Is the ground state in a magnetic field rotationally symmetric?

(a) A particle in the plane has H = −∇² − BL + B²r²/4 + v, with L its angular momentum, B = 3 and v = 2r² − 2r. Let E(m) be its lowest energy with L = m. Without a field the ground state has m = 0. Prove or refute that it still has.
(b) As in (a), with v = 2r² − 16r.

Bounds are rounded outwards (lower ones down, upper ones up). Differences and percentages come from the rounded numbers as printed.

(a) For ψ = rᵐe^(imθ)f(r) with m ≥ 0, f is a radial function in 2m + 2 dimensions with V = v + B²r²/4 − mB, and E(−m) = E(m) + 2mB.

For m = 0, V = 17r²/4 − 2r. The state ψ = e^(−a²r²/2) has ⟨rⁿ⁺²⟩/⟨rⁿ⟩ = (n + 2)/(2a²) and ⟨r⟩ = √π/(2a), and kinetic energy a². So ⟨H⟩ = a² + 17/(4a²) − √π/a, which has a minimum near a = 1.32, and a = 4/3 gives E(0) ≤ 16/9 + 153/64 − 3√π/4 = 2401/576 − 3√π/4 < 2.84.

For m = 1, V = 17r²/4 − 2r − 3. For real W(r), integrating ‖f′ + Wf‖² by parts gives H = A†A + U, with A = d/dr + W and U = V + div W − W², where div W = W′ + 3W/r (it is enough to treat f that vanish near r = 0). As A†A ≥ 0, E(1) ≥ inf U, and a number lies under U if the difference can be written with no negative term. With W = ar, U = (17/4 − a²)r² − 2r + 4a − 3, and inf U is largest near a = 1.82. For W = 7r/4,
  div W = 7 and W² = 49r²/16
  U = 19r²/16 − 2r + 4
  U − 60/19 = 19r²/16 − 2r + 16/19 = (19/16)(r − 16/19)² ≥ 0
so E(1) ≥ 60/19 > 3.15.

With the same W, each further unit of m adds 2W/r − B = 1/2 to U. So the bound holds for every m ≥ 1, and the claim is true here.

Uncertified, the levels for m = 0 to 2 are 2.836, 3.338 and 3.997. The proved E(1) − E(0) ≥ 3.15 − 2.84 = 0.31 is 62% of the numerical difference.

(b) For m = 5, V = 17r²/4 − 16r − 15. The state f = e^(−a²r²/2) has ⟨rⁿ⁺²⟩/⟨rⁿ⟩ = (n + 12)/(2a²) and ⟨r⟩ = 693√π/(512a), and kinetic energy 6a². So ⟨H⟩ = 6a² + 51/(2a²) − 693√π/(32a) − 15, which has a minimum near a = 1.01, and a = 1 gives E(5) ≤ 6 + 51/2 − 693√π/32 − 15 = 33/2 − 693√π/32 < −21.88.

For m = 0, V = 17r²/4 − 16r. For real W(r), integrating ‖ψ′ + Wψ‖² by parts gives H = A†A + U, with A = d/dr + W and U = V + div W − W², where div W = W′ + W/r (it is enough to treat ψ that vanish near r = 0). As A†A ≥ 0, E(0) ≥ inf U, and a number lies under U if the difference can be written with no negative term. With W = ar, U = (17/4 − a²)r² − 16r + 2a, and inf U is largest near a = 0.272. For W = r/2,
  div W = 1 and W² = r²/4
  U = 4r² − 16r + 1
  U + 15 = 4r² − 16r + 16 = 4(r − 2)² ≥ 0
so E(0) ≥ −15.

So the claim is false. Uncertified, the levels for m = 0 to 5 are −13.094, −15.723, −17.782, −19.447, −20.828 and −21.995. The proved E(0) − E(5) ≥ −15 + 21.88 = 6.88 is 77% of the numerical difference.